Raising a lower bound one operator at a time: one C–C σ and one π bond and one Si–C σ bond of silylacetylene with its C2–Si bond stretched to 2.40 Å, with one electron removed

Silylacetylene (C₂H₄Si, SMILES C#C[SiH3], with its heavy atoms numbered from the left), with its C2–Si bond stretched from 1.85 to 2.40 Å. Bond lengths in Å: C1–C2 1.20. We keep 6 electrons in 6 localized RHF/def2-SVP orbitals, and freeze the other 24. Filled in the mean field: 1 = σ(C1–C2), 2 = σ(C2–Si), 3 = π(C1–C2). Empty: 4 = σ*(C2–Si), 5 = π*(C1–C2), 6 = σ*(C1–C2).

Let a_p and b_p remove an up and a down electron from orbital p, and E_pq = a_p†a_q + b_p†b_q. Then H = Σ h_pq E_pq + ½ Σ (pq|rs) (E_pq E_rs − δ_qr E_ps) is defined by these rounded integrals, with h_pq = h_qp and (pq|rs) = (qp|rs) = (rs|pq). Any others are set to zero. That can drop small repulsion integrals, apart from their mean field, which we add to h. With that and the rounding, this H is only a model of the active space. Energies are in millihartree.
h11 = −3458, h22 = −2462, h33 = −2523, h44 = −1579, h55 = −2259, h66 = −1852, h12 = −16, h14 = 68, h16 = 127, h24 = −469, h26 = 31, h35 = 188, h46 = 65
(11|11) = 759, (11|22) = 370, (11|33) = 539, (11|44) = 274, (11|55) = 535, (11|66) = 716, (22|22) = 539, (22|33) = 348, (22|44) = 405, (22|55) = 385, (22|66) = 401, (33|33) = 473, (33|44) = 258, (33|55) = 481, (33|66) = 534, (44|44) = 389, (44|55) = 282, (44|66) = 296, (55|55) = 519, (55|66) = 558, (66|66) = 732
(12|12) = 13, (13|13) = 83, (14|14) = 8, (15|15) = 30, (16|16) = 132, (23|23) = 20, (24|24) = 100, (25|25) = 36, (26|26) = 21, (34|34) = 7, (35|35) = 134, (36|36) = 33, (45|45) = 15, (46|46) = 10, (56|56) = 49
(11|12) = −42, (11|14) = −45, (11|24) = 108, (11|26) = −34, (11|46) = 3, (22|12) = 20, (22|14) = 13, (22|16) = −62, (22|24) = 94, (22|26) = 46, (22|35) = −108, (22|46) = 26, (33|12) = −13, (33|14) = −18, (33|16) = 2, (33|24) = 89, (33|26) = −21, (33|35) = 2, (44|12) = 10, (44|14) = 11, (44|16) = −45, (44|24) = 19, (44|26) = 31, (44|35) = −73, (44|46) = 18, (55|12) = −8, (55|14) = −13, (55|16) = −3, (55|24) = 108, (55|26) = −15, (55|35) = −4, (55|46) = 4, (66|12) = −33, (66|14) = −36, (66|16) = −3, (66|24) = 123, (66|26) = −25, (66|35) = −5, (66|46) = 9
(12|14) = 9, (12|16) = −22, (12|24) = 9, (12|26) = 6, (12|35) = −26, (13|23) = 12, (13|25) = −30, (13|34) = 4, (13|45) = −16, (13|56) = 58, (14|16) = −8, (14|26) = 5, (14|35) = −14, (15|23) = −15, (15|25) = 12, (15|34) = −8, (15|36) = 30, (15|45) = 8, (16|24) = −30, (16|26) = −23, (16|35) = 100, (16|46) = −17, (23|25) = −25, (23|34) = 10, (23|36) = −12, (23|45) = −15, (23|56) = 8, (24|26) = 9, (24|35) = −41, (24|46) = 15, (25|34) = −13, (25|36) = 7, (25|45) = 21, (25|56) = −21, (26|35) = −22, (26|46) = 12, (34|36) = −6, (34|45) = −9, (34|56) = 4, (35|46) = −14, (36|45) = 5, (45|56) = −12

Here we take one electron away, and keep the same orbitals and geometry.

E₀ is the lowest energy of this finite-basis H for N↑ = 3 up and N↓ = 2 down electrons. Write u_p = a_p†a_p and d_p = b_p†b_p for the occupations. ⟨H⟩ is linear in the moments, the expectation values of normal-ordered products, which make up the reduced density matrices (RDMs). As H is real, we can take the state to be real, so that a product and its adjoint have the same moment. Minimizing ⟨H⟩ over all values of the moments that meet a chosen set of necessary conditions is a semidefinite program, and gives a lower bound (the variational 2-RDM method, or bootstrap).

The N-representability conditions that we impose are:
- Sum rules: ⟨(N↑ − 3)X⟩ = ⟨(N↓ − 2)X⟩ = 0, where X is 1, a_p†a_q or b_p†b_q.
- Box bounds: a product of occupations has a moment between 0 and 1, and any other moment is within ±0.5.
- ⟨A†A⟩ ≥ 0 for each single operator A that is a product of one or two creators or annihilators.
- The square O†O has ⟨O†O⟩ ≥ 0 for every real combination O of the operators in a chosen basis, so that their moment matrix ⟨A†B⟩ is positive semidefinite. It has a block for each way of changing N↑ and N↓: a†a (with b†b and 1), a†b, b†a, aa, ba, bb, a†a†, a†b†, b†b†, a, b, a† and b†. Complete blocks give the P (pair), Q (hole pair) and G (particle–hole) conditions.

This H is small enough to diagonalize, so we do that first. To make a trial state, we take the main kets of the exact lowest state, and optimize and round their amplitudes. This trial state, which we don't normalize, gives an upper bound. In its kets, pq creates the singlet pair a_p†b_q† + a_q†b_p†, pp creates a_p†b_p†, and a lone p creates a_p†.
ψ = 200|11 22 3⟩ + 24|11 24 3⟩ − 10|11 44 3⟩ + 8|11 24 5⟩ − 8|11 33 5⟩ − 8|11 55 3⟩ − 7|22 66 3⟩ + 6|11 22 5⟩ − 6|11 26 3⟩ − 6|16 22 5⟩ − 6|25 33 1⟩ − 5|11 23 4⟩ − 5|14 22 3⟩ + 3|11 25 4⟩ + 3|11 26 5⟩ − 3|11 36 2⟩ − 3|15 33 2⟩ − 3|22 55 3⟩ + 3|22 56 1⟩ + 2|11 44 5⟩ − 2|11 66 3⟩ + 2|12 55 3⟩ − 2|12 66 3⟩ + 2|16 24 3⟩ − |16 24 5⟩
Its energy is U ≈ −9990.830, and its correlation energy, counted from the determinant of its most occupied natural orbitals, is 26. The orbitals hold 1.99, 1.95, 1.00, 0.04, 0.01 and 0.01 electrons. By the gap we mean U minus the lower bound, and by a gain or loss a rise or fall of the lower bound. We also solve with complete blocks beforehand, and use that bound and E₀ to judge our progress and decide when to stop.

We start with the operators that act only within orbitals {1, 6}, {2, 4} or {3, 5}:
Complete blocks: a, b, a†, b†
Block a†a: 1, u1, a1†a6, u2, a2†a4, u3, a3†a5, a4†a2, u4, a5†a3, u5, a6†a1, u6, d1, b1†b6, d2, b2†b4, d3, b3†b5, b4†b2, d4, b5†b3, d5, b6†b1, d6
Block a†b: a1†b1, a1†b6, a2†b2, a2†b4, a3†b3, a3†b5, a4†b2, a4†b4, a5†b3, a5†b5, a6†b1, a6†b6
Block b†a: b1†a1, b1†a6, b2†a2, b2†a4, b3†a3, b3†a5, b4†a2, b4†a4, b5†a3, b5†a5, b6†a1, b6†a6
Block aa: a6a1, a4a2, a5a3
Block ba: b1a1, b6a1, b2a2, b4a2, b3a3, b5a3, b2a4, b4a4, b3a5, b5a5, b1a6, b6a6
Block bb: b6b1, b4b2, b5b3
Block a†a†: a1†a6†, a2†a4†, a3†a5†
Block a†b†: a1†b1†, a1†b6†, a2†b2†, a2†b4†, a3†b3†, a3†b5†, a4†b2†, a4†b4†, a5†b3†, a5†b5†, a6†b1†, a6†b6†
Block b†b†: b1†b6†, b2†b4†, b3†b5†
The bound is then −12801.

At each step we look for single operators or small groups that would rule out the current minimizer, and shortlist them, mainly by cheap estimates that use ψ. We try each candidate by solving again, and keep the one that raises the bound most per operator. Those that we show or work through are picked afterwards: the winner, and a sample that favours large gains and violations. Choices are made before rounding, and ties or very near ties are broken arbitrarily. Gains, losses and computed bounds follow from the rounded gaps, so a very small gain or loss shows as zero. Moments, matrix entries, weights and other diagnostics are each rounded from unrounded values, so they can disagree in the last digits, or show as zero when small. Numbers are computed in floating point unless they are called proved. Proved bounds are rounded outwards, and the windows between them come from the printed numbers, as do percentages. By the minimizer we mean the optimal moments, taken near their analytic centre if they aren't unique.

The dual solution is a certificate: it writes ⟨H⟩ as the bound plus nonnegative terms, such as weighted squares. A term's slack is its value in ψ, so the slacks add up to the gap and show where the bound, or ψ, falls short. In a tight certificate, an operator's square can therefore have a large weight only if the operator nearly annihilates ψ. A certificate's split into squares isn't unique, so squares that we quote in different places can come from different splits.

Step 1. The gap is 2810. We try 30 candidates, and show 9.
Slack in each block or other part of the certificate, leaving out any that rounds to zero: box bounds 2793, a†a 6, a†b 1, b†a 1, ba 3, bb 1, a†b† 1, a 1, b 1, a† 1, b† 1.
Terms with most slack, taking at most one from each block: 128(0.5 + ⟨d2a2†a6⟩) has 60; 123(0.5 + ⟨u2b2†b6⟩) has 60.
(a) The minimizer has ⟨a2†b5†b3a6⟩ = 0.5 (0.00 in ψ; coefficient −44 in ⟨H⟩, counting every term with this moment), ⟨d6a2†a6⟩ = 0.5 (0.00 in ψ; coefficient −50 in ⟨H⟩), ⟨u6⟩ = 0.01, ⟨d5⟩ = 0.00, ⟨d6⟩ = 0.01, ⟨u2u6⟩ = 0.00, ⟨d3d5⟩ = 0.00 and ⟨d6b3†b5⟩ = 0.00. For O = a2†a6 − 0.7 b3†b5 − 0.7 d6,
⟨O†O⟩ = [⟨u6⟩ − ⟨u2u6⟩] + 0.49[⟨d5⟩ − ⟨d3d5⟩] + 0.49⟨d6⟩ − 1.4⟨a2†b5†b3a6⟩ − 1.4⟨d6a2†a6⟩ + 0.98⟨d6b3†b5⟩ = 0.01 + 0.00 + 0.00 − 0.70 − 0.70 + 0.00 = −1.39, against less than 0.01 in ψ.
Adding a2†a6 would constrain ⟨d2a2†a6⟩, ⟨d4a2†a6⟩, ⟨a2†a5†a6a3⟩, ⟨a2†a3†a6a5⟩ and 15 more, whose box-bound terms have slack 60 + 49 + 30 + 28 + 187 = 354. It gains 361.
(b) The minimizer has ⟨b2†b5†b6b3⟩ = −0.5 (0.00 in ψ; coefficient 60 in ⟨H⟩), ⟨u6b2†b6⟩ = 0.5 (0.00 in ψ; coefficient −50 in ⟨H⟩), ⟨d2d6⟩ = 0.00 and ⟨u6b3†b5⟩ = 0.00. For O = b2†b6 − 0.7 u6 − 0.7 b3†b5,
⟨O†O⟩ = [⟨d6⟩ − ⟨d2d6⟩] + 0.49⟨u6⟩ + 0.49[⟨d5⟩ − ⟨d3d5⟩] − 1.4⟨u6b2†b6⟩ + 1.4⟨b2†b5†b6b3⟩ + 0.98⟨u6b3†b5⟩ = 0.01 + 0.00 + 0.00 − 0.70 − 0.70 + 0.00 = −1.39, against less than 0.01 in ψ.
Adding b2†b6 would constrain ⟨u2b2†b6⟩, ⟨u4b2†b6⟩, ⟨b2†b5†b6b3⟩, ⟨b2†b3†b6b5⟩ and 13 more, whose box-bound terms have slack 60 + 46 + 30 + 29 + 190 = 355. It gains 362.
(c) The minimizer has ⟨a3†b5†b2a6⟩ = −0.5 (0.00 in ψ; coefficient 14 in ⟨H⟩), ⟨u3d5⟩ = 0.00 and ⟨u6d2⟩ = 0. For O = b5a3 + b2a6,
⟨O†O⟩ = ⟨u3d5⟩ + ⟨u6d2⟩ + 2⟨a3†b5†b2a6⟩ = 0.00 + 0.00 − 1.00 = −1.00, against 0.01 in ψ.
Adding b2a6 would constrain ⟨d2a2†a6⟩, ⟨u6b1†b2⟩, ⟨a1†b6†b2a6⟩, ⟨a1†b1†b2a6⟩ and 8 more, whose box-bound terms have slack 60 + 25 + 23 + 22 + 103 = 233. It gains 229.
Gains from other candidates: a1†a2 → 322; a1†a2, a2†a1 and a2†a6 → 661; a2†a1 → 315; a1†b2 → 232; b6a2, b6a4 and b2a6 → 615; a1†b2† → 230.
We keep b2†b6, which moves an electron from σ*(C1–C2) to σ(C2–Si). Since b2†b6 takes an electron from the nearly empty σ*(C1–C2), it nearly annihilates ψ, and its square averages to only 0.0007 there. The new certificate has b2†b6 in the square of b2†b6 + 0.22 u2 − 0.08 b3†b5 − 0.2 + …, with weight 363, and its cross terms with b2†b6 supply all of the coefficient 60 of ⟨b2†b5†b6b3⟩ in ⟨H⟩.

Step 2. The gap is 2448. We try 29 candidates, and show 11.
(a) The minimizer has ⟨a2†b5†b3a6⟩ = 0.5 (0.00 in ψ; coefficient −44 in ⟨H⟩), ⟨d6a2†a6⟩ = 0.5 (0.00 in ψ; coefficient −50 in ⟨H⟩), ⟨u6⟩ = 0.01, ⟨d5⟩ = 0.01, ⟨d6⟩ = 0.01, ⟨u2u6⟩ = 0.00, ⟨d3d5⟩ = 0.00 and ⟨d6b3†b5⟩ = 0.00. For O = a2†a6 − 0.7 b3†b5 − 0.7 d6,
⟨O†O⟩ = [⟨u6⟩ − ⟨u2u6⟩] + 0.49[⟨d5⟩ − ⟨d3d5⟩] + 0.49⟨d6⟩ − 1.4⟨a2†b5†b3a6⟩ − 1.4⟨d6a2†a6⟩ + 0.98⟨d6b3†b5⟩ = 0.01 + 0.00 + 0.00 − 0.70 − 0.70 + 0.00 = −1.39, against less than 0.01 in ψ.
Adding a2†a6 would constrain ⟨d2a2†a6⟩, ⟨d4a2†a6⟩, ⟨a2†a5†a6a3⟩, ⟨a2†a3†a6a5⟩ and 15 more, whose box-bound terms have slack 60 + 49 + 30 + 28 + 188 = 355. It gains 361.
(b) The minimizer has ⟨d3a4†a6⟩ = 0.5 (0.00 in ψ; coefficient 0 in ⟨H⟩), ⟨a4†b5†b3a6⟩ = 0.5 (0.00 in ψ; coefficient −28 in ⟨H⟩), ⟨d3⟩ = 0.01, ⟨u4u6⟩ = 0.00 and ⟨b3†b5⟩ = 0.00. For O = a4†a6 − 0.7 d3 − 0.7 b3†b5,
⟨O†O⟩ = [⟨u6⟩ − ⟨u4u6⟩] + 0.49⟨d3⟩ + 0.49[⟨d5⟩ − ⟨d3d5⟩] − 1.4⟨d3a4†a6⟩ − 1.4⟨a4†b5†b3a6⟩ + 0.98⟨b3†b5⟩ = 0.01 + 0.00 + 0.00 − 0.70 − 0.70 + 0.00 = −1.39, against less than 0.01 in ψ.
Adding a4†a6 would constrain ⟨d2a4†a6⟩, ⟨u4a2†a6⟩, ⟨a3†a4†a6a5⟩, ⟨a3†a6†a5a4⟩ and 12 more, whose box-bound terms have slack 22 + 19 + 19 + 18 + 131 = 209. It gains 216.
(c) The minimizer has ⟨a1†b2†b1a6⟩ = 0.5 (0.00 in ψ; coefficient −44 in ⟨H⟩), ⟨u1⟩ = 0.99, ⟨u1d1⟩ = 0.99 and ⟨u6d2⟩ = 0. For O = b1†a1 + b2†a6,
⟨O†O⟩ = [⟨u1⟩ − ⟨u1d1⟩] + [⟨u6⟩ − ⟨u6d2⟩] − 2⟨a1†b2†b1a6⟩ = 0.00 + 0.01 − 1.00 = −0.99, against less than 0.01 in ψ.
Adding b2†a6 would constrain ⟨d2a2†a6⟩, ⟨u6b1†b2⟩, ⟨a1†b2†b1a6⟩, ⟨d2a4†a6⟩ and 6 more, whose box-bound terms have slack 60 + 25 + 22 + 22 + 72 = 201. It gains 199.
Gains from other candidates: a1†a2 → 322; a6†a2 → 300; b1†b2 → 299; b1†b4 → 218; a2†b1 → 229; b1†a2 → 231; a1†b2† → 192; a2†b1† → 229.
We keep a2†a6, which moves an electron from σ*(C1–C2) to σ(C2–Si). Since a2†a6 takes an electron from the nearly empty σ*(C1–C2), it nearly annihilates ψ, and its square averages to only 0.0014 there. The new certificate has a2†a6 in the square of a2†a6 + 0.41 b2†b6 + 0.17 d2 − 0.08 a3†a5 + …, with weight 365, and its cross terms with a2†a6 supply all of the coefficient 60 of ⟨a2†a5†a6a3⟩ in ⟨H⟩.

Step 3. The gap is 2087. We try 29 candidates, and show 8.
(a) The minimizer has ⟨b1†b5†b3b2⟩ = −0.5 (0.00 in ψ; coefficient 8 in ⟨H⟩), ⟨a1†b2†b1a6⟩ = 0.5 (0.00 in ψ; coefficient −44 in ⟨H⟩), ⟨u6⟩ = 0.01, ⟨d2⟩ = 0.95, ⟨d5⟩ = 0.01, ⟨u1u6⟩ = 0.00, ⟨d1d2⟩ = 0.95, ⟨d3d5⟩ = 0 and ⟨a1†b5†b3a6⟩ = 0.00. For O = b1†b2 − 0.7 a1†a6 + 0.7 b3†b5,
⟨O†O⟩ = [⟨d2⟩ − ⟨d1d2⟩] + 0.49[⟨u6⟩ − ⟨u1u6⟩] + 0.49[⟨d5⟩ − ⟨d3d5⟩] − 1.4⟨a1†b2†b1a6⟩ + 1.4⟨b1†b5†b3b2⟩ − 0.98⟨a1†b5†b3a6⟩ = 0.00 + 0.00 + 0.00 − 0.70 − 0.70 + 0.00 = −1.40, against 0.01 in ψ.
Adding b1†b2 would constrain ⟨u1b1†b2⟩, ⟨d4b1†b2⟩, ⟨u2b1†b2⟩, ⟨a3†b1†b2a5⟩ and 12 more, whose box-bound terms have slack 34 + 30 + 28 + 26 + 180 = 298. It gains 298.
(b) The minimizer has ⟨d6b1†b4⟩ = −0.5 (0.00 in ψ; coefficient −38 in ⟨H⟩), ⟨u6b1†b4⟩ = 0.5 (0.00 in ψ; coefficient −72 in ⟨H⟩), ⟨d4⟩ = 0.02, ⟨d6⟩ = 0.01, ⟨u6d6⟩ = 0.01 and ⟨d1d4⟩ = 0.02. For O = b1†b4 − 0.7 u6 + 0.7 d6,
⟨O†O⟩ = [⟨d4⟩ − ⟨d1d4⟩] + 0.49⟨u6⟩ + 0.49⟨d6⟩ − 1.4⟨u6b1†b4⟩ + 1.4⟨d6b1†b4⟩ − 0.98⟨u6d6⟩ = 0.00 + 0.00 + 0.00 − 0.70 − 0.70 − 0.01 = −1.41, against less than 0.01 in ψ.
Adding b1†b4 would constrain ⟨d4b1†b2⟩, ⟨u2b1†b4⟩, ⟨u4b1†b4⟩, ⟨u1b1†b4⟩ and 8 more, whose box-bound terms have slack 30 + 30 + 29 + 28 + 97 = 214. It gains 218.
Gains from other candidates: a1†a2 → 296; a1†a4 → 218; a1†b2 → 190; b2†a1 → 159; a1†b2† → 190; a2†b1† → 188.
We keep b1†b2, which moves an electron from σ(C2–Si) to σ(C1–C2).

In tables, O combines the new operators, and perhaps some already in the basis, so that its square has a negative average at the minimizer.

Step 4. The gap is 1789. We try 30 candidates, and show 10.
Slack by part: box bounds 1764, single operators 1, a†a 13, a†b 2, b†a 1, ba 3, a†b† 2, a 1, b 1, a† 1.
add | O | ⟨O†O⟩ | in ψ | gain
a1†a2 | a1†a2 − 0.6 d3 − 0.6 b3†b5 − 0.6 d6 | −1.8 | <0.01 | 297
a1†a4 | a1†a4 − 0.6 u3 + 0.6 d2 + 0.6 d4 | −1.8 | <0.01 | 218
a2†a1 | a2†a1 − 0.6 d3 − 0.6 b3†b5 − 0.6 d6 | −1.8 | 0.03 | 291
a4†a6 | a4†a6 − 0.6 u3 + 0.6 d2 + 0.6 d4 | −1.8 | 0.01 | 188
b6†b4 | b6†b4 + 0.6 u6 − 0.6 d3 − 0.6 b3†b5 | −1.8 | 0.02 | 184
a2†b1 | a2†b1 + 0.7 a1†b1 − 0.7 a5†b5 | −1.4 | 0.02 | 150
b1†a2, b1†a4, b4†a1 | b3†a5 − b5†a5 + 0.9 b1†a2 + 0.9 b1†a4 + 0.5 b4†a1 | −4.3 | 0.26 | 372
b4a1 | b4a1 + 0.7 b5a5 − 0.7 b6a6 | −1.4 | 0.02 | 146
a2†b1† | a2†b1† + a3†b3† | −1.0 | 0.01 | 145
a2†b6† | a2†b6† − 0.7 a3†b3† + 0.7 a3†b5† | −1.4 | 0.03 | 123
We keep a1†a2, which moves an electron from σ(C2–Si) to σ(C1–C2). The new certificate has a1†a2 in the square of a1†a2 + 0.48 u4 + 0.42 u2 − 0.79 + …, with weight 341.

Step 5. The gap is 1492. We try 29 candidates.
Terms with most slack: 59(0.5 − ⟨u1b1†b4⟩) has 31; 60(0.5 − ⟨a2†b3†b1a5⟩) has 30.
As a check, we then solve for each operator not yet in block a†a, with these gains: a1†a3 → 0; a1†a4 → 166; a1†a5 → 0; a2†a1 → 4; a2†a3 → 0; a2†a5 → 0; a3†a1 → 0; a3†a2 → 0; a3†a4 → 0; a3†a6 → 0; a4†a1 → 150; a4†a3 → 0; a4†a5 → 0; a4†a6 → 186; a5†a1 → 0; a5†a2 → 0; a5†a4 → 0; a5†a6 → 0; a6†a2 → 2; a6†a3 → 0; a6†a4 → 185; a6†a5 → 0; b1†b3 → 0; b1†b4 → 166; b1†b5 → 0; b2†b1 → 3; b2†b3 → 0; b2†b5 → 0; b3†b1 → 0; b3†b2 → 0; b3†b4 → 0; b3†b6 → 0; b4†b1 → 148; b4†b3 → 0; b4†b5 → 0; b4†b6 → 185; b5†b1 → 0; b5†b2 → 0; b5†b4 → 0; b5†b6 → 0; b6†b2 → 1; b6†b3 → 0; b6†b4 → 184; b6†b5 → 0.
The best of these is also the best of our candidates. We keep a4†a6, which moves an electron from σ*(C1–C2) to σ*(C2–Si).

Step 6. The gap is 1306. We try 29 candidates, and show 7.
(a) The minimizer has ⟨u6b4†b6⟩ = −0.5 (0.00 in ψ; coefficient 18 in ⟨H⟩), ⟨d3b4†b6⟩ = 0.5 (0.00 in ψ; coefficient 12 in ⟨H⟩), ⟨u6⟩ = 0.01, ⟨d3⟩ = 0.01, ⟨d6⟩ = 0.01, ⟨u6d3⟩ = 0.01 and ⟨d4d6⟩ = 0.00. For O = b4†b6 + 0.7 u6 − 0.7 d3,
⟨O†O⟩ = [⟨d6⟩ − ⟨d4d6⟩] + 0.49⟨u6⟩ + 0.49⟨d3⟩ + 1.4⟨u6b4†b6⟩ − 1.4⟨d3b4†b6⟩ − 0.98⟨u6d3⟩ = 0.01 + 0.00 + 0.00 − 0.70 − 0.70 − 0.01 = −1.40, against 0.01 in ψ.
Adding b4†b6 would constrain ⟨u2b4†b6⟩, ⟨b3†b4†b6b5⟩, ⟨b3†b6†b5b4⟩, ⟨a1†b6†b4a6⟩ and 11 more, whose box-bound terms have slack 22 + 19 + 18 + 17 + 110 = 186. It gains 186.
(b) The minimizer has ⟨a2†b6†b5a3⟩ = −0.5 (0.00 in ψ; coefficient 16 in ⟨H⟩), ⟨a3†b5†b6a4⟩ = −0.5 (0.00 in ψ; coefficient 8 in ⟨H⟩), ⟨a3†b5†b4a6⟩ = −0.5 (0.00 in ψ; coefficient 10 in ⟨H⟩), ⟨u2d6⟩ = 0.00, ⟨u3d5⟩ = 0.00, ⟨u4d6⟩ = 0.00, ⟨u6d4⟩ = 0.01, ⟨d6a2†a4⟩ = 0.00, ⟨a2†b6†b4a6⟩ = 0.00 and ⟨a4†b6†b4a6⟩ = 0.00. For O = b5a3 + 0.6 b6a2 + 0.6 b6a4 + 0.6 b4a6,
⟨O†O⟩ = ⟨u3d5⟩ + 0.36⟨u2d6⟩ + 0.36⟨u4d6⟩ + 0.36⟨u6d4⟩ + 1.2⟨a2†b6†b5a3⟩ + 1.2⟨a3†b5†b6a4⟩ + 1.2⟨a3†b5†b4a6⟩ + 0.72⟨d6a2†a4⟩ + 0.72⟨a2†b6†b4a6⟩ + 0.72⟨a4†b6†b4a6⟩ = 0.00 (diagonal) − 1.80 (cross terms) = −1.80, against less than 0.01 in ψ.
Adding b6a2, b6a4 and b4a6 would constrain ⟨u2b4†b6⟩, ⟨a2†b6†b5a5⟩, ⟨u6b1†b4⟩, ⟨d6a1†a4⟩ and 18 more, whose box-bound terms have slack 22 + 21 + 20 + 20 + 163 = 246. They gain 252, and separately they gain 86, 87 and 78.
Gains from other candidates: b1†b4 → 166; b6†b4 → 185; b4a1 → 115; a1†b2† → 92; a2†b1† → 91.
We keep b4†b6, which moves an electron from σ*(C1–C2) to σ*(C2–Si). The new certificate has b4†b6 in the square of b4†b6 + 0.62 b2†b4 + 0.59 d4 − 0.29 + …, with weight 205.

Step 7. The gap is 1120. We try 31 candidates, and show 9.
The off-diagonal moments that lower the minimizer's energy most, relative to ψ, are ⟨u1b1†b4⟩ = 0.5 (−0.02 in ψ; coefficient −90 in ⟨H⟩), ⟨d1a1†a4⟩ = 0.5 (−0.02 in ψ; coefficient −90 in ⟨H⟩), ⟨d6a1†a4⟩ = 0.5 (0.00 in ψ; coefficient −72 in ⟨H⟩) and ⟨u6b1†b4⟩ = 0.5 (0.00 in ψ; coefficient −72 in ⟨H⟩).
add | O | ⟨O†O⟩ | in ψ | gain
a1†a4 | a1†a4 + 0.7 d5 − 0.7 d6 | −1.4 | <0.01 | 167
a4†a1 | a4†a1 − 0.8 d3 − 0.8 b3†b5 + 0.8 d5 − 0.8 d6 | −2.2 | 1.0 | 149
b1†b4 | b1†b4 + 0.7 u5 − 0.7 u6 | −1.4 | 0.01 | 167
a2†b1 | a2†b1 − a5†b5 | −1.0 | 0.03 | 95
a6†b4 | a5†b5 + a6†b4 | −1.0 | 0.02 | 51
b4a1, b1a4, b2a6 | b5a3 − 0.6 b4a1 − 0.6 b1a4 + 0.6 b2a6 | −1.8 | 0.02 | 238
a1†b2† | a1†b2† + a3†b3† | −1.0 | 0.01 | 92
a1†b4† | a1†b4† − a6†b1† | −1.0 | 0.01 | 98
a2†b1† | a2†b1† + a3†b3† | −1.0 | 0.01 | 90
We keep a1†a4, which moves an electron from σ*(C2–Si) to σ(C1–C2).

Step 8. The gap is 953. We try 30 candidates, and show 9.
Slack by part: box bounds 930, a†a 16, a†b 1, b†a 1, ba 3, a†b† 2.
Terms with most slack: 59(0.5 − ⟨u1b1†b4⟩) has 31; 60(0.5 − ⟨a2†b3†b1a5⟩) has 30; 60(0.5 − ⟨a1†b2†b5a3⟩) has 30.
(a) The minimizer has ⟨a2†b6†b3a3⟩ = 0.5 (0.00 in ψ; coefficient −24 in ⟨H⟩), ⟨u2⟩ = 0.97, ⟨u3⟩ = 0.99, ⟨d3⟩ = 0.01, ⟨d6⟩ = 0.01, ⟨u2d6⟩ = 0.01 and ⟨u3d3⟩ = 0.01. For O = a2†b6† − a3†b3†,
⟨O†O⟩ = [1 − ⟨u2⟩ − ⟨d6⟩ + ⟨u2d6⟩] + [1 − ⟨u3⟩ − ⟨d3⟩ + ⟨u3d3⟩] − 2⟨a2†b6†b3a3⟩ = 0.03 + 0.01 − 1.00 = −0.96, against 0.03 in ψ.
Adding a2†b6† would constrain ⟨a2†b6†b5a5⟩, ⟨a2†b6†b3a3⟩, ⟨a2†b6†b5a3⟩ and ⟨a2†b6†b3a5⟩, whose box-bound terms have slack 21 + 12 + 8 + 7 = 48. It gains 44.
(b) The minimizer has ⟨a2†b1†b3a3⟩ = −0.5 (0.00 in ψ; coefficient 24 in ⟨H⟩), ⟨d1⟩ = 0.99 and ⟨u2d1⟩ = 0.96. For O = a2†b1† + a3†b3†,
⟨O†O⟩ = [1 − ⟨u2⟩ − ⟨d1⟩ + ⟨u2d1⟩] + [1 − ⟨u3⟩ − ⟨d3⟩ + ⟨u3d3⟩] + 2⟨a2†b1†b3a3⟩ = 0.00 + 0.01 − 1.00 = −0.99, against 0.01 in ψ.
Adding a2†b1† would constrain ⟨a2†b1†b3a5⟩, ⟨u2b1†b4⟩, ⟨a2†b1†b5a3⟩, ⟨a2†b1†b3a3⟩ and ⟨a2†b1†b5a5⟩, whose box-bound terms have slack 28 + 27 + 15 + 12 + 12 = 94. It gains 89.
(c) The minimizer has ⟨u5b1†b4⟩ = −0.5 (0.00 in ψ; coefficient −26 in ⟨H⟩), ⟨u6b1†b4⟩ = 0.5 (0.00 in ψ; coefficient −72 in ⟨H⟩), ⟨u5⟩ = 0.01, ⟨u6⟩ = 0.01, ⟨d4⟩ = 0.02, ⟨u5u6⟩ = 0.01 and ⟨d1d4⟩ = 0.02. For O = b1†b4 + 0.7 u5 − 0.7 u6,
⟨O†O⟩ = [⟨d4⟩ − ⟨d1d4⟩] + 0.49⟨u5⟩ + 0.49⟨u6⟩ + 1.4⟨u5b1†b4⟩ − 1.4⟨u6b1†b4⟩ − 0.98⟨u5u6⟩ = 0.00 + 0.00 + 0.00 − 0.70 − 0.70 − 0.01 = −1.41, against 0.01 in ψ.
Adding b1†b4 would constrain ⟨u1b1†b4⟩, ⟨u2b1†b4⟩, ⟨u4b1†b4⟩, ⟨u6b1†b4⟩ and 9 more, whose box-bound terms have slack 31 + 27 + 27 + 20 + 58 = 163. It gains 166.
Gains from other candidates: b4†b1 → 146; a2†b1 → 94; a2†b1, a4†b6 and a6†b4 → 174; b1†a2 → 91; b2†a1 → 53; b2†a6 → 46.
We keep b1†b4, which moves an electron from σ*(C2–Si) to σ(C1–C2).

Step 9. The gap is 787. We try 33 candidates, and show 14.
(a) The minimizer has ⟨a1†b5†b2a5⟩ = −0.5 (0.00 in ψ; coefficient 24 in ⟨H⟩), ⟨d2⟩ = 0.96, ⟨d5⟩ = 0.01, ⟨u1d2⟩ = 0.96 and ⟨u5d5⟩ = 0.01. For O = a1†b2 − a5†b5,
⟨O†O⟩ = [⟨d2⟩ − ⟨u1d2⟩] + [⟨d5⟩ − ⟨u5d5⟩] + 2⟨a1†b5†b2a5⟩ = 0.00 + 0.00 − 1.00 = −1.00, against less than 0.01 in ψ.
Adding a1†b2 would constrain ⟨a1†b5†b2a3⟩, ⟨a1†b3†b2a5⟩, ⟨a1†b5†b2a5⟩ and ⟨a1†b3†b2a3⟩, whose box-bound terms have slack 30 + 15 + 12 + 12 = 69. It gains 69.
(b) The minimizer has ⟨a2†b5†b1a5⟩ = −0.5 (0.00 in ψ; coefficient 24 in ⟨H⟩), ⟨d1⟩ = 0.99 and ⟨u2d1⟩ = 0.96. For O = a2†b1 − a5†b5,
⟨O†O⟩ = [⟨d1⟩ − ⟨u2d1⟩] + [⟨d5⟩ − ⟨u5d5⟩] + 2⟨a2†b5†b1a5⟩ = 0.03 + 0.00 − 1.00 = −0.97, against 0.03 in ψ.
Adding a2†b1 would constrain ⟨a2†b3†b1a5⟩, ⟨a2†b5†b1a3⟩, ⟨a2†b3†b1a3⟩ and ⟨a2†b5†b1a5⟩, whose box-bound terms have slack 30 + 15 + 12 + 12 = 69. It gains 69.
(c) The minimizer has ⟨a1†b2†b3a3⟩ = −0.5 (0.00 in ψ; coefficient 24 in ⟨H⟩), ⟨u1⟩ = 0.99, ⟨u3⟩ = 0.99, ⟨d3⟩ = 0.01 and ⟨u3d3⟩ = 0.01. For O = a1†b2† + a3†b3†,
⟨O†O⟩ = [1 − ⟨u1⟩ − ⟨d2⟩ + ⟨u1d2⟩] + [1 − ⟨u3⟩ − ⟨d3⟩ + ⟨u3d3⟩] + 2⟨a1†b2†b3a3⟩ = 0.01 + 0.01 − 1.00 = −0.98, against 0.01 in ψ.
Adding a1†b2† would constrain ⟨a1†b2†b5a3⟩, ⟨a1†b2†b3a5⟩, ⟨a1†b2†b3a3⟩ and ⟨a1†b2†b5a5⟩, whose box-bound terms have slack 30 + 15 + 12 + 12 = 69. It gains 66.
Gains from other candidates: a1†b4 → 36; b1†a2 → 67; b1†a2, b1†a4 and b4†a6 → 130; b2a1 → 63; b1a2 → 61; b6a2 → 49; b6a2, b2a6 and b4a6 → 124; b1a4 → 36; b2a6 → 49; a1†a2† → 15; a2†b1† → 64.
We keep a1†b2, which moves an electron from σ(C2–Si) to σ(C1–C2) and flips its spin. The new certificate has a1†b2 in the square of a1†b2 + 0.64 a2†b2 + 0.59 a3†b5 + 0.53 a2†b4 + …, with weight 51, and its cross terms with a1†b2 supply all of the coefficient −60 of ⟨a1†b5†b2a3⟩ in ⟨H⟩.

Step 10. The gap is 718. We try 32 candidates, and show 11.
(a) The minimizer has ⟨a2†b6†b5a3⟩ = −0.5 (0.00 in ψ; coefficient 16 in ⟨H⟩), ⟨u2d6⟩ = 0.00 and ⟨u3d5⟩ = 0.00. For O = b6a2 + b5a3,
⟨O†O⟩ = ⟨u2d6⟩ + ⟨u3d5⟩ + 2⟨a2†b6†b5a3⟩ = 0.00 + 0.00 − 1.00 = −1.00, against 0.01 in ψ.
Adding b6a2 would constrain ⟨a2†b6†b5a5⟩, ⟨a2†b6†b3a3⟩, ⟨a2†b6†b5a3⟩ and ⟨a2†b6†b3a5⟩, whose box-bound terms have slack 21 + 12 + 8 + 7 = 48. It gains 49.
(b) The minimizer has ⟨a2†b5†b1a5⟩ = −0.5 (0.00 in ψ; coefficient 24 in ⟨H⟩), ⟨d1⟩ = 0.99, ⟨d5⟩ = 0.01, ⟨u2d1⟩ = 0.96 and ⟨u5d5⟩ = 0.01. For O = a2†b1 − a5†b5,
⟨O†O⟩ = [⟨d1⟩ − ⟨u2d1⟩] + [⟨d5⟩ − ⟨u5d5⟩] + 2⟨a2†b5†b1a5⟩ = 0.03 + 0.00 − 1.00 = −0.97, against 0.03 in ψ.
Adding a2†b1 would constrain ⟨a2†b3†b1a5⟩, ⟨a2†b5†b1a3⟩, ⟨a2†b3†b1a3⟩ and ⟨a2†b5†b1a5⟩, whose box-bound terms have slack 30 + 15 + 12 + 12 = 69. It gains 69.
Gains from other candidates: b1†a2 → 67; b1†a2, b1†a4 and b4†a6 → 130; b6†a4 → 26; b2a1 → 63; b2a6 → 48; a1†a2† → 15; a1†b2† → 67; a1†b2†, a1†b4† and a2†b1† → 168; a4†b1† → 33.
We keep a2†b1, which moves an electron from σ(C1–C2) to σ(C2–Si) and flips its spin.

Step 11. The gap is 649. We try 31 candidates, and show 8.
Off the diagonal, the energy is lowered most by ⟨a1†b2†b5a3⟩ = 0.5 (0.00 in ψ; coefficient −60 in ⟨H⟩), ⟨a2†b1†b3a5⟩ = 0.5 (0.03 in ψ; coefficient −60 in ⟨H⟩) and ⟨a2†b5†b6a5⟩ = 0.5 (0.00 in ψ; coefficient −42 in ⟨H⟩).
add | O | ⟨O†O⟩ | in ψ | gain
a1†b4 | a1†b4 − a5†b5 | −1.0 | <0.01 | 36
a2†b6 | a2†b6 + a5†b5 | −1.0 | <0.01 | 48
a4†b6 | a4†b6 + a5†b5 | −1.0 | <0.01 | 27
b2†a6 | b2†a6 + b5†a5 | −1.0 | 0.01 | 46
b6†a4 | b5†a5 + b6†a4 | −1.0 | 0.03 | 26
b2a6 | b5a3 + b2a6 | −1.0 | 0.01 | 48
a1†b2† | a1†b2† + a3†b3† | −1.0 | 0.01 | 67
a1†b2†, a2†b1†, a4†b1† | a3†b3† + 0.6 a1†b2† + 0.6 a2†b1† + 0.6 a4†b1† | −1.8 | 0.01 | 167
We keep a1†b2†, which puts a pair into σ(C1–C2) and σ(C2–Si).

Steps 12 to 33, showing only what we keep:
step | gap | add | O | ⟨O†O⟩ | in ψ | gain
12 | 582 | a2†b1† | a2†b1† + a3†b3† | −1.0 | 0.01 | 66
13 | 516 | b6a2 | b6a2 + b5a3 | −1.0 | 0.01 | 49
14 | 467 | a2†b6 | a2†b6 + a5†b5 | −1.0 | <0.01 | 48
15 | 419 | b2a6 | b5a3 + b2a6 | −1.0 | 0.01 | 48
16 | 371 | b2†a6 | b2†a6 − b3†a5 | −1.0 | 0.01 | 47
17 | 324 | b1a4 | b5a3 − b1a4 | −1.0 | 0.03 | 37
18 | 287.0 | b4a1 | b4a1 − b5a3 | −1.0 | 0.02 | 36.4
19 | 250.6 | a1†b4 | a1†b4 − a5†b5 | −1.0 | <0.01 | 36.0
20 | 214.6 | b1†a4 | b1†a4 + b3†a5 | −1.0 | 0.01 | 35.0
21 | 179.6 | b6a4 | b5a3 + b6a4 | −1.0 | <0.01 | 27.5
22 | 152.1 | a4†b6 | a4†b6 + a5†b5 | −1.0 | <0.01 | 27.4
23 | 124.7 | a6†b4 | a5†b5 + a6†b4 | −1.0 | 0.02 | 27.3
24 | 97.4 | b4a6 | b5a3 + b4a6 | −1.0 | <0.01 | 26.9
25 | 70.5 | a1†a2† | a1†a2† − a3†a5† | −1.0 | <0.01 | 15.0
26 | 55.5 | b2b1 | b5b3 − 0.4 b2b1 | −0.25 | 0.14 | 14.5
27 | 41.0 | a1†a4† | a1†a4† − a3†a5† | −1.0 | <0.01 | 8.0
28 | 33.0 | b4b1 | b4b1 − b5b3 | −1.0 | 0.01 | 7.9
29 | 25.05 | a4†b1 | a3†b5 + 0.7 a2†b1 + 0.2 a4†b1 | −0.017 | 0.016 | 1.96
30 | 23.09 | b2†b1 | a3†a5 − 0.7 b2†b1 | −0.019 | 0.018 | 1.89
31 | 21.20 | b6b2 | b6b2 + b5b3 | −1.0 | <0.01 | 1.79
32 | 19.41 | a4†a6† | a3†a5† − 0.4 a4†a6† | −0.25 | 0.16 | 1.19
33 | 18.22 | b6b4 | b5b3 − b6b4 | −1.0 | <0.01 | 1.09

With 33 operators added, the bound is −10007.96 and the gap is 17.13. We stop here to keep the program small.

Gains from completing one block: a†a → 11.07; a†b → 3.18; b†a → 2.81; aa → 1.74; ba → 3.81; bb → 0.66; a†a† → 1.29; a†b† → 1.54; b†b† → 0.00.
Completing every block, which gives all of P, Q and G, would leave a gap of 4.64. Adding the T1 and T2 conditions as well, ⟨O†O + OO†⟩ ≥ 0 for every cubic O, would leave 1.141.

A cheaper search takes the candidate with the highest score per operator at each step, without trying the others. Let −v be the lowest eigenvalue that the candidate's block would have at the minimizer, and s the average in ψ of that eigenvector's square. From the same start, each score picks up to 13 operators, and stops sooner if it finds no candidate that fits. These are its picks, and the gap after each:
By the violation v: b2†b6 → 2448; a2†a6 → 2087; b1†b4 → 1869; a1†a4 → 1651; a4†a6 → 1465; b4†b6 → 1279; b1†b2 → 1033; a1†a2 → 787; a1†b4 → 751; b6a2 → 702; a2†b6 → 654; b2a6 → 605; b6a4 → 578.
By the relative violation v/(v + s): b6b4 → 2783; a1†a2† → 2727; a1†a4† → 2684; b6b2 → 2667; a6a4 → 2654; a6a2 → 2642; a1†b4 → 2485; b1†b4 → 2309; b4b1 → 2300; a2†a6 → 1981; b4a6 → 1924; a2†b6 → 1726; b6a4 → 1585.
By their product v²/(v + s): b2†b6 → 2448; a2†a6 → 2087; b1†b4 → 1869; a1†a4 → 1651; a4†a6 → 1465; b4†b6 → 1279; b1†b2 → 1033; a1†a2 → 787; a1†b4 → 751; a2†b6 → 703; b6a2 → 654; b6a4 → 627; a1†b2 → 558.
The search above left 467 after 13 operators.

The sum-of-squares certificate for the conditions that we chose, rounded to rational numbers and verified in exact arithmetic, proves E₀ ≥ −10007.97. These are some of its main squares:
weight | operator | slack
842 | b1†b6 + 0.52 a1†a6 − 0.28 a2†a6 − 0.2 b2†b6 + … | 1.7
266 | b4a4 − 0.57 b2a4 − 0.28 b4a2 − 0.19 b2a6 + … | 0.3
202 | d1 − 0.8 u2 + 0.69 d6 − 0.66 b4†b6 + … | 1.1
177 | u3 + 0.8 u5 + 0.62 u4 − 1.42 + … | 0.4
168 | a1†b2 + 0.63 a2†b1 + 0.47 a2†b2 + 0.26 a2†b4 + … | 0.5
116 | b4a2 − 0.87 b2a6 + 0.23 b2a4 − 0.2 b6a1 + … | 0.3
To see why u2 and d1 go together, note that u2|11 22 3⟩ = d1|11 22 3⟩. So this ket of ψ is annihilated by u2 − d1. Its square averages to 0.032 in ψ, against 1.0 for u2 alone.
Note that u3|11 22 3⟩ = |11 22 3⟩. So this ket of ψ is annihilated by u3 − 1. Its square averages to 0.008 in ψ, against 1.0 for u3 alone.

With the trial state, we have proved −10007.97 ≤ E₀ ≤ −9990.82, a window of 17.15, or 66% of ψ's correlation energy. Our earlier diagonalization gave E₀ ≈ −9991.95, so the lower bound is off by 16.02 and the upper by 1.13.